Choosing N-representability conditions beyond P, Q and G: 7 electrons in 6 orbitals of the phenoxy radical with its C7–H12 bond stretched to 1.70 Å

The phenoxy radical (C₆H₅O, SMILES [O]c1ccccc1, with its heavy atoms numbered from the left), with its C7–H12 bond stretched from 1.08 to 1.70 Å. Bond lengths in Å: O–C2 1.24; C2–C3 1.45; C3–C4 1.37. We keep 7 electrons in 6 localized ROHF/6-31G orbitals of the doublet, and freeze the other 42. Filled in the mean field: 1 = sp(O), 2 = σ(C7–H12), 3 = π(O–C2). Half filled: 4 = p(O). Empty: 5 = π*(C2–C3–C4), 6 = σ*(C7–H12).

H = Σ h_pq E_pq + ½ Σ (pq|rs)(E_pq E_rs − δ_qr E_ps), where E_pq = a_p†a_q + b_p†b_q, and a and b annihilate up and down electrons. Our bounds are for this finite model, defined by these rounded integrals, with h_pq = h_qp, (pq|rs) = (qp|rs) = (rs|pq) and all others zero. All energies are in millihartree.
h11 = −3368, h22 = −2071, h33 = −2416, h44 = −2547, h55 = −1370, h66 = −1711, h12 = −8, h16 = −17, h26 = −162, h34 = −497, h35 = −102, h45 = 254
(11|11) = 881, (11|22) = 188, (11|33) = 371, (11|44) = 571, (11|55) = 229, (11|66) = 184, (22|22) = 525, (22|33) = 236, (22|44) = 212, (22|55) = 177, (22|66) = 523, (33|33) = 405, (33|44) = 373, (33|55) = 321, (33|66) = 239, (44|44) = 496, (44|55) = 270, (44|66) = 213, (55|55) = 426, (55|66) = 182, (66|66) = 559
(13|13) = 23, (14|14) = 83, (15|15) = 6, (23|23) = 3, (24|24) = 3, (26|26) = 165, (34|34) = 106, (35|35) = 51, (36|36) = 3, (45|45) = 39, (46|46) = 2
(11|12) = 6, (11|16) = 13, (11|26) = 13, (11|34) = 205, (11|35) = −12, (11|45) = −98, (22|12) = −3, (22|16) = −4, (22|26) = 9, (22|34) = −21, (22|35) = 26, (22|45) = −15, (33|16) = 2, (33|26) = 48, (33|34) = 32, (33|35) = 45, (33|45) = −30, (44|12) = 2, (44|16) = 6, (44|26) = 33, (44|34) = 136, (44|35) = −4, (44|45) = −65, (55|12) = −1, (55|26) = 34, (55|34) = −32, (55|35) = −17, (55|45) = 43, (66|12) = −4, (66|16) = −5, (66|26) = 2, (66|34) = −26, (66|35) = 27, (66|45) = −14
(12|26) = −2, (12|34) = 2, (12|35) = −1, (12|45) = −1, (13|14) = 43, (13|15) = −10, (14|15) = −22, (14|23) = 1, (14|24) = −1, (16|26) = −2, (16|34) = 4, (16|45) = −2, (23|24) = −3, (23|36) = 3, (23|46) = −2, (24|36) = −2, (24|46) = 2, (26|34) = −19, (26|35) = 9, (26|45) = −1, (34|35) = −11, (34|45) = −45, (35|45) = −21, (36|46) = −2

How cheaply can we bound the energy E of the lowest doublet to within 0.1? The variational 2-RDM (two-electron reduced density matrix) lower bound, or bootstrap, is a semidefinite program. Its unknowns are the one- and two-body moments (expectation values), and it minimizes ⟨H⟩ under conditions that the true state meets. The moments that it finds, the minimizer, need not be those of any state. They can be taken real, and averaged over spin rotations and the changes of orbitals' signs that leave H unchanged. For an open shell, averaging over rotations makes the program smaller but the bound weaker. We start with the sum rules ⟨N⟩ = 7, ⟨E_pq N⟩ = 7⟨E_pq⟩ and ⟨S²⟩ = ¾, and with ⟨O†O⟩ ≥ 0 for every O that removes two electrons (the P condition), adds two (Q) or moves one (G). At each step we try further conditions, going on to larger ones, up to a limit, if none gains much. We shortlist them by their results, and from that list keep the cheapest that meets the target, or else the cheapest that gains at least half as much as the best.

For orbital 1, say, α1 = a1†a1, β1 = b1†b1, α1′ = 1 − α1, n1 = E11, m1 = 2 − n1, q1 = n1 − 1, S1 is its spin, and z1, s1 and d1 project on zero, single and double occupation. A configuration lists the number of electrons in each orbital. The upper bound comes from a trial state, here the lowest doublet eigenvector, at −11242.948. Its main configurations, with their weights rounded down, are 222100 93.8%, 202102 4.0%, 221110 1.1%, 222010 0.33%, 220120 0.24%, 221200 0.07%. Numbers are computed in floating point unless they are called proved. Proved bounds are rounded outwards. Unproved energies and gains can be off by 1 in their last digit, as we round them so that they add up. Working uses the printed numbers, an expectation value given without working uses the unrounded moments, and a 0 may be a small number rounded.

Step 1. P, Q and G give −11245.523, which leaves a gap of 2.575. We show a few of the moments, rounded, in units of 10⁻⁴. We mostly pick ones that differ a lot from the trial state's, or that a test below depends on.
moment | meaning | trial state | minimizer
z3 | π(O–C2) empty | 28 | 90
m3n5 | holes in π(O–C2) times electrons in π*(C2–C3–C4) | 238 | 357
n5n6 | electrons in π*(C2–C3–C4) times electrons in σ*(C7–H12) | 20 | 188
S2·S4 | spin correlation of σ(C7–H12) and p(O) | −1 | 148
S2·S5 | spin correlation of σ(C7–H12) and π*(C2–C3–C4) | 0 | 1
S4·S5 | spin correlation of p(O) and π*(C2–C3–C4) | −58 | −89
E53² | a pair from π(O–C2) to π*(C2–C3–C4) | −996 | −1220
Against the trial state, the minimizer changes the terms of H that move no electrons by +4.53. Among the others, it saves most on moving a pair from π(O–C2) to π*(C2–C3–C4) (−1.14), then an electron from π(O–C2) to π*(C2–C3–C4) (−1.10), then an electron from π(O–C2) to p(O) (−0.98).

To find the numbered tests, we scan thousands of simple inequalities at the minimizer, and pick a few that it breaks, favouring short ones with a large estimated gain.

(1) While σ(C7–H12) holds one electron, the other orbitals have spin 0 or 1, to make ½ in all. Then S2·S = ½(S² + S2² − (S − S2)²) is ¾ or −¼. So S2·S ≤ ¾ s2.
⟨S2·S⟩ = ⟨¾ s2 + S1·S2 + S2·S3 + S2·S4 + S2·S5 + S2·S6⟩ = ¾(22) + 1 + (−4) + 148 + 1 + (−9) = 153.5
⟨¾ s2 − S2·S⟩ = ¾(22) − 153.5 = −137, which is impossible. The trial state gives 8.2.

(2) X = α4 + α5 − α3′ takes integer values, so X(X − 1) ≥ 0.
⟨½X(X − 1)⟩ = ⟨α3′ − α3′α4 − α3′α5 + α4α5⟩ = 99 − 83 − 88 + 16 = −56, which is impossible. The trial state gives 0.8.

(3) The spin of π(O–C2) can't pair fully with sp(O) and p(O) at once. They have spin j ≤ 1, and its product with a spin ½ is at least −(j + 1)/2. So S3·(S1 + S4) ≥ −s3.
⟨s3 + S1·S3 + S3·S4⟩ = 19 + 0 + (−90) = −71, which is impossible. The trial state gives 78. Mixing in 71/149 ≈ 48% of the trial state would repair it, so alone it can close at most that much of the gap.

Erdahl's T1 condition is ⟨O†O + OO†⟩ ≥ 0 for any sum O of products of three annihilators. The three-body terms cancel. T2 is like T1, but for products of a creator followed by two annihilators. Braces limit O to some orbitals. Three sets in braces give the orbitals for each of O's three factors. Doublet or quartet limits O to that spin. We can ask that a few orbitals have a positive reduced density matrix, with only the electron numbers and spins that the other orbitals can complete. Its higher moments are new unknowns, shared with any other condition on those orbitals.
A condition's cost is its number of Lagrange multipliers: one for an equation or inequality, and r(r + 1)/2 for each spin block with r rows, which makes 2034 for P, Q and G. Its least eigenvalue is that of its matrix at the current minimizer, in the moments' units, with a row for each distinct product of operators. Its gain is the rise in the bound when we add it and solve again. A density matrix has a row for each allowed state. Higher moments are chosen to make the least eigenvalue as large as possible, even where kept conditions share them.
To search for good orbitals for a type of condition, we estimate the gains of many choices, solve with up to three of the most promising, and list the best. Other candidates may just take the orbitals of a numbered test. In all we solve with 13 conditions, and list 9.
condition | cost | least eigenvalue | gain
(2) alone | 1 | – | 1.173
(3) alone | 1 | – | 0.245
(1) alone | 1 | – | 0.088
(1) for every choice of orbitals | 6 | – | 0.918
T1 on {3,4,5} | 37 | −56 | 1.604
quartet T2 on {3,4,5} | 45 | −97 | 1.446
(3) for every choice of orbitals | 60 | – | 0.260
density matrix of {3,4,5} | 104 | −6.1 | 1.790
T2 on {3,4}†{3,4}{4,5} | 126 | −66 | 1.107
We keep (2) alone, and the gap falls to 1.402.

Step 2.
moment | meaning | trial state | minimizer
z2 | σ(C7–H12) empty | 415 | 424
S2·S4 | spin correlation of σ(C7–H12) and p(O) | −1 | 141
S4·S6 | spin correlation of p(O) and σ*(C7–H12) | −1 | −125
E53² | a pair from π(O–C2) to π*(C2–C3–C4) | −996 | −1202
E64² | a pair from p(O) to σ*(C7–H12) | 1 | 16

(4) The spin of p(O) can couple to σ(C7–H12) only while that holds one electron, and S2·S4 is −¾ in a singlet and ¼ in a triplet. So S2·S4 ≤ ¼ s2.
⟨¼ s2 − S2·S4⟩ = ¼(11) − 141 ≈ −138, which is impossible. The trial state gives 3.5.

(5) An orbital that is empty or doubly occupied acts as a spin ½ (Anderson's pseudospin), which adding a pair flips. W = ¼[(n4 − 1)(n6 − 1) + (E46² + E64²)] is a product of the pseudospins of p(O) and σ*(C7–H12). It is ¼ or −¾ if neither is singly occupied, and otherwise 0. So W ≤ ¼(1 − s4).
⟨¼(1 − s4) − W⟩ = ⟨¼ + ¼ q4 − ¼ s4 − ¼ q4n6 − ½ E64²⟩ = 2500 + ¼(−27) − ¼(9948) − ¼(20) − ½(16) = −6.75, which is impossible. The trial state gives 7.8. So alone it can close at most 6.75/14.55 ≈ 46% of the gap.

We solve with 14 conditions, and list 8.
condition | cost | least eigenvalue | gain
(5) alone | 1 | – | 0.006
density matrix of {4,5} | 15 | −4.4 | 0.051
(5) for every choice of orbitals | 30 | – | 0.006
(4) for every choice of orbitals | 30 | – | 0.029
T1 on {3,4,5} | 37 | −19 | 0.431
T2 on {3,4}†{2,6}{2,6} | 39 | −168 | 0.190
quartet T2 on {2,3,4,6}†{2,6}{4,6} | 78 | −84 | 0.144
density matrix of {3,4,5} | 104 | −2.3 | 0.617
We keep T1 on {3,4,5}, and the gap falls to 0.971.

Step 3.
moment | meaning | trial state | minimizer
S2·S4 | spin correlation of σ(C7–H12) and p(O) | −1 | 153
S3·S6 | spin correlation of π(O–C2) and σ*(C7–H12) | 1 | 6
S4·S6 | spin correlation of p(O) and σ*(C7–H12) | −1 | −127
E41E51 | electrons from sp(O) to p(O) and from sp(O) to π*(C2–C3–C4) | 124 | 197
E42E63 | electrons from σ(C7–H12) to p(O) and from π(O–C2) to σ*(C7–H12) | −94 | 211

(6) Let T = S2 + S3, the spin of σ(C7–H12) and π(O–C2), and R = S − T. They must couple to spin ½, so T·S = ½(S² + T² − R²) is 0 if T² = 0, and otherwise has these ranges: T² = ¾, −¼ to ¾; T² = 2, −½ to 1. So T² − T·S ≥ 0.
⟨T·R⟩ = ⟨S1·S2 + S2·S4 + S2·S5 + S2·S6 + S1·S3 + S3·S4 + S3·S5 + S3·S6⟩ = 0 + 153 + (−9) + (−4) + (−1) + (−65) + 28 + 6 = 108
With T·S = T² + T·R, ⟨T² − T·S⟩ = ⟨−T·R⟩ = −108, which is impossible. The trial state gives 41. So alone it can close at most 108/149 ≈ 72% of the gap.

T2′ extends T2 by letting each of its two squares add its own single annihilators, on any of the same orbitals, to O.
We solve with 19 conditions, and list 10.
condition | cost | least eigenvalue | gain
(6) alone | 1 | – | 0.016
(6) for every choice of orbitals | 15 | – | 0.041
T1 on {2,4,6} | 37 | −176 | 0.090
T2 on {1,2,6}†{2}{4,6} | 99 | −210 | 0.061
density matrix of {3,4,5} | 104 | −0.42 | 0.186
quartet T2 on {1,2,3,4,6}†{2,6}{4,6} | 120 | −84 | 0.132
T2′ on {1,2,4,6}†{2}{2,6} | 220 | −172 | 0.078
T1 on {2,3,4,6} | 220 | −177 | 0.256
T2 on {1,2,6}†{4}{2,3,4,5} | 276 | −210 | 0.150
density matrices of {1,2,4}, {2,4,6} and {3,4,5} | 312 | −20 | 0.318
We keep the density matrix of {3,4,5}, and the gap falls to 0.785.

Step 4.
moment | meaning | trial state | minimizer
z2 | σ(C7–H12) empty | 415 | 426
S2·S4 | spin correlation of σ(C7–H12) and p(O) | −1 | 144
S2·S6 | spin correlation of σ(C7–H12) and σ*(C7–H12) | −5 | −3
S4·S6 | spin correlation of p(O) and σ*(C7–H12) | −1 | −129
E42E63 | electrons from σ(C7–H12) to p(O) and from π(O–C2) to σ*(C7–H12) | −94 | 204
Against the trial state, the minimizer changes the terms of H that move no electrons by +1.15. Among the others, it saves most on moving two electrons from σ(C7–H12) and π(O–C2) to p(O) and σ*(C7–H12) (−0.69), then a pair from π(O–C2) to π*(C2–C3–C4) (−0.32), then a pair from σ(C7–H12) to σ*(C7–H12) (−0.21).

(7) Let T = S2 + S5, the spin of σ(C7–H12) and π*(C2–C3–C4), and R = S − T. They must couple to spin ½, so T·S = ½(S² + T² − R²) is 0 if T² = 0, and otherwise has these ranges: T² = ¾, −¼ to ¾; T² = 2, −½ to 1. So T² − T·S ≥ 0.
⟨T·R⟩ = ⟨S1·S2 + S2·S3 + S2·S4 + S2·S6 + S1·S5 + S3·S5 + S4·S5 + S5·S6⟩ = 0 + (−11) + 144 + (−3) + 0 + 28 + (−56) + 0 = 102
With T·S = T² + T·R, ⟨T² − T·S⟩ = ⟨−T·R⟩ = −102, which is impossible. The trial state gives 36. So alone it can close at most 102/138 ≈ 74% of the gap.

(8) The spin of π(O–C2) can couple to σ(C7–H12) only while that holds one electron. So S2·S3 ≥ −¾ s2.
⟨¾ s2 + S2·S3⟩ = ¾(6) + (−11) = −6.5, which is impossible. The trial state gives 6. So alone it can close at most 6.5/12.5 ≈ 52% of the gap.

We solve with 12 conditions, and list 8.
condition | cost | least eigenvalue | gain
(7) alone | 1 | – | 0.014
(8) alone | 1 | – | 0.004
density matrix of {2,4} | 15 | −71 | 0.027
density matrix of {2,3} | 15 | −1.1 | 0.004
T2 on {3,4,6}†{6}{2,3,4} | 216 | −160 | 0.151
T1 on {2,3,4,6} | 220 | −169 | 0.234
quartet T2 on {2,3,4,6} | 300 | −87 | 0.202
density matrices of {1,2,4}, {2,4,6} and {3,4,5} | 312 | −19 | 0.132
We keep T2 on {3,4,6}†{6}{2,3,4}, and the gap falls to 0.634.

Step 5. The unit is now 10⁻⁵.
moment | meaning | trial state | minimizer
d6 | σ*(C7–H12) doubly occupied | 4155 | 4186
m2n5 | holes in σ(C7–H12) times electrons in π*(C2–C3–C4) | 201 | 544
m2n6 | holes in σ(C7–H12) times electrons in σ*(C7–H12) | 16717 | 16948
n5n6 | electrons in π*(C2–C3–C4) times electrons in σ*(C7–H12) | 201 | 612
E42E63 | electrons from σ(C7–H12) to p(O) and from π(O–C2) to σ*(C7–H12) | −936 | 403

(9) X = n6 − m2, the electrons in σ(C7–H12) and σ*(C7–H12) less 2, takes integer values, so X² ≥ X.
⟨X⟩ = ⟨n6 − m2⟩ = 8574 − 8507 = 67
⟨X²⟩ = ⟨m2 + n6 + 2 z2 + 2 d6 − 2 m2n6⟩ = 8507 + 8574 + 2(4229) + 2(4186) − 2(16948) = 15
⟨½X(X − 1)⟩ = ½(15) − ½(67) = −26, which is impossible. The trial state gives 0.5.

(10) This tests a diagonal element of T1 on σ(C7–H12) and σ*(C7–H12), with u = a2a6b6, writing (u,v) for ⟨u†v + vu†⟩.
(u,u) = ⟨α2α6β6 + α2′α6′β6′⟩ = ⟨α2′ − α2′α6 − α2′β6 + α6β6⟩ = 4253 − 4253 − 4221 + 4186 = −35, which is impossible. The trial state gives 1.

We solve with 27 conditions, and list 12. From a long list like this one we also drop some at random, but never the best of all.
condition | cost | least eigenvalue | gain
T1 on {2}{6}{6} | 1 | −34 | 0.038
(9) alone | 1 | – | 0.023
(9) for every choice of orbitals | 15 | – | 0.023
density matrix of {2,6} | 15 | −8.6 | 0.056
density matrix of {1,2,6} | 104 | −2.6 | 0.080
T1 on {2,3,4,6} | 220 | −133 | 0.104
T2 on {2,3,4}†{2}{2,3,4,6} | 276 | −121 | 0.056
quartet T2 on {1,2,3,4}†{1,4,6}{2,4,6} | 300 | −59 | 0.044
density matrices of {1,2,6}, {1,5,6} and {2,4,6} | 312 | −9.0 | 0.090
T1 on {1,2,3,4,6} | 875 | −137 | 0.114
quartet T2 on {1,2,3,4,6} | 1275 | −79 | 0.090
T2 on {2,3,4,5,6}†{2,6}{3,4,6} | 1865 | −237 | 0.219
We keep T1 on {1,2,3,4,6}, and the gap falls to 0.520.

Step 6. The unit is now 10⁻⁴.
moment | meaning | trial state | minimizer
m2n5 | holes in σ(C7–H12) times electrons in π*(C2–C3–C4) | 20 | 42
n5n6 | electrons in π*(C2–C3–C4) times electrons in σ*(C7–H12) | 20 | 47
S1·S6 | spin correlation of sp(O) and σ*(C7–H12) | 0 | −2
E53² | a pair from π(O–C2) to π*(C2–C3–C4) | −996 | −1051
E62E43 | electrons from σ(C7–H12) to σ*(C7–H12) and from π(O–C2) to p(O) | 345 | 460

(11) W = 3 S1·S6 + S1·S4 vanishes unless sp(O) has an unpaired electron. If only orbital 6 has one too, W ≥ −9/4, and if only 4 has, W ≥ −¾. If both have, W is 1 in the quartet and −1 ± ½√7 in the doublets. So, rounding down, W ≥ −(19/8) s1.
⟨(19/8) s1 + 3 S1·S6 + S1·S4⟩ = (19/8)(1) + 3(−2) + 0 ≈ −3.6, which is impossible. The trial state gives 0.3.

We solve with 14 conditions, and list 9.
condition | cost | least eigenvalue | gain
(11) for every choice of orbitals | 120 | – | 0.007
density matrices of {1,2,6}, {1,4,6} and {1,5,6} | 312 | −0.09 | 0.021
quartet T2 on {1,6}†{1,3,4,5,6}{2,3,4,5,6} | 465 | −0.86 | 0.028
T1 on {2,3,4,5,6} | 875 | −19 | 0.109
quartet T2 on {1,2,6}†{1,3,4,5,6}{2,3,4,5,6} | 1035 | −4.8 | 0.038
density matrices of {1,3,4,5} and {2,3,4,6} | 1692 | −0.28 | 0.316
T2 on {2,3,4,5,6}†{2,6}{3,4,6} | 1865 | −23 | 0.138
all of T1 | 2695 | −20 | 0.225
T2′ on {2,3,4,5,6}†{4,6}{2,3,4,5} | 4285 | −20 | 0.186
We keep the density matrices of {1,3,4,5} and {2,3,4,6}, and the gap falls to 0.204.

Step 7. The unit is now 10⁻⁵.
moment | meaning | trial state | minimizer
z1 | sp(O) empty | 16 | 17
S1·S6 | spin correlation of sp(O) and σ*(C7–H12) | −2 | −25
S2·S5 | spin correlation of σ(C7–H12) and π*(C2–C3–C4) | −2 | 27
E62² | a pair from σ(C7–H12) to σ*(C7–H12) | −39883 | −39940
E62E43 | electrons from σ(C7–H12) to σ*(C7–H12) and from π(O–C2) to p(O) | 3447 | 3819
Against the trial state, the minimizer changes the terms of H that move no electrons by +0.343. Among the others, it saves most on moving two electrons from σ(C7–H12) and π(O–C2) to p(O) and σ*(C7–H12) (−0.139), then a pair from σ(C7–H12) to σ*(C7–H12) (−0.093), then two electrons from σ(C7–H12) and π(O–C2) to π*(C2–C3–C4) and σ*(C7–H12) (−0.079).

(12) W = 3 S1·S6 + S1·S2 vanishes unless sp(O) has an unpaired electron. If only orbital 6 has one too, W ≥ −9/4, and if only 2 has, W ≥ −¾. If both have, W is 1 in the quartet and −1 ± ½√7 in the doublets. So, rounding down, W ≥ −(19/8) s1.
⟨(19/8) s1 + 3 S1·S6 + S1·S2⟩ = (19/8)(17) + 3(−25) + 5 ≈ −29.6, which is impossible. The trial state gives 2.

We solve with 13 conditions, and list 10.
condition | cost | least eigenvalue | gain
(12) alone | 1 | – | 0.004
density matrix of {1,2,6} | 104 | −0.66 | 0.015
density matrices of {1,2,6}, {1,3,6}, {1,4,6} and {1,5,6} | 416 | −0.66 | 0.022
quartet T2 on {1,6}†{1,3,4,5,6}{2,3,4,5,6} | 465 | −9.1 | 0.007
density matrix of {2,3,4,5} | 846 | −2.0 | 0.041
T1 on {1,3,4,5,6} | 875 | −39 | 0.044
all of T1 | 2695 | −81 | 0.065
T2 on {1,2,3,4,5,6}†{2,6}{1,2,4,6} | 3093 | −131 | 0.030
T2 on {1,3,4,5,6}†{2,6}{1,2,3,4,5,6} | 6085 | −88 | 0.072
T2 on {2,3,4,5,6}†{1,2,6}{2,4,5,6} | 6085 | −122 | 0.031
We keep the density matrix of {2,3,4,5}, and the gap falls to 0.163.

Step 8.
moment | meaning | trial state | minimizer
S1·S6 | spin correlation of sp(O) and σ*(C7–H12) | −2 | −21
S5·S6 | spin correlation of π*(C2–C3–C4) and σ*(C7–H12) | 2 | 18
E21n6 | an electron from sp(O) to σ(C7–H12), times electrons in σ*(C7–H12) | 192 | 266
E62E43 | electrons from σ(C7–H12) to σ*(C7–H12) and from π(O–C2) to p(O) | 3447 | 3732
E62E53 | electrons from σ(C7–H12) to σ*(C7–H12) and from π(O–C2) to π*(C2–C3–C4) | −2346 | −2843

(13) This tests the amplitude for moving an electron from sp(O) to σ(C7–H12) with the T2 operators u = b1†a1a6 and v = b1†a2a6.
(u,u) = ⟨α1β1′α6 + α1′β1α6′⟩ = ⟨α1′ − α1′β1′ − α1′α6 + β1′α6⟩ = 26 − 17 − 15 + 1 = −5, which is already impossible
(v,v) = ⟨β1′α2α6 + β1α2′α6′⟩ = ⟨α2′ − β1′α2′ + β1′α6 − α2′α6⟩ = 4218 − 7 + 1 − 4209 = 3
(u,v) = ⟨−a2†a1 + a2†a1β1′ + a2†a1α6⟩ = −72 + 3 + 72 = 3
For O = 5u − v, (O,O) = 25(−5) + 3 − 10(3) = −152, which is impossible. The trial state gives 20.4.

condition | cost | least eigenvalue | gain
density matrix of {1,2,6} | 104 | −0.46 | 0.015
density matrices of {1,2,6}, {1,3,6}, {1,4,6} and {1,5,6} | 416 | −0.46 | 0.015
T2 on {1,2,6} | 423 | −7.2 | 0.009
quartet T2 on {1,2,4,6}†{1,3,4,5,6}{2,3,4,5,6} | 1830 | −24 | 0.011
all of T1 | 2695 | −54 | 0.042
T2 on {1,3,4,5,6}†{2,6}{1,2,3,4,5,6} | 6085 | −58 | 0.049
We keep all of T1, and the gap falls to 0.121.

We stop here, at our limit of eight steps.

These eight additions cost 6466, and fall short of the target. Leaving out each addition in turn would lose 0.000, 0.000, 0.000, 0.000, 0.000, 0.161, 0.018 and 0.042. For comparison, P, Q and G would leave 0.369 with all of T1 at a cost of 2695, or 0.038 with all of T2′ at a cost of 30201.

For the member of the multiplet with Sz = S, which S₊ annihilates, instead of the average over rotations, P, Q and G alone would cost 5772 and leave an energy gap of 0.288.

For the conditions that we kept, the Lagrange multipliers write H as a constant plus terms with nonnegative expectation values (a sum-of-squares certificate, too long to print). Rounding them and the trial state, checking in exact arithmetic and rounding the result outwards proves −11243.070 ≤ E ≤ −11242.948.
Evaluating the certificate in the trial state shows where the remaining gap is, rounded so as to add up: 0.008 in Q, 0.075 in G, 0.015 in the density matrices of {1,3,4,5} and {2,3,4,6}, 0.009 in the density matrix of {2,3,4,5} and 0.014 in all of T1. The other conditions have under 0.001 each.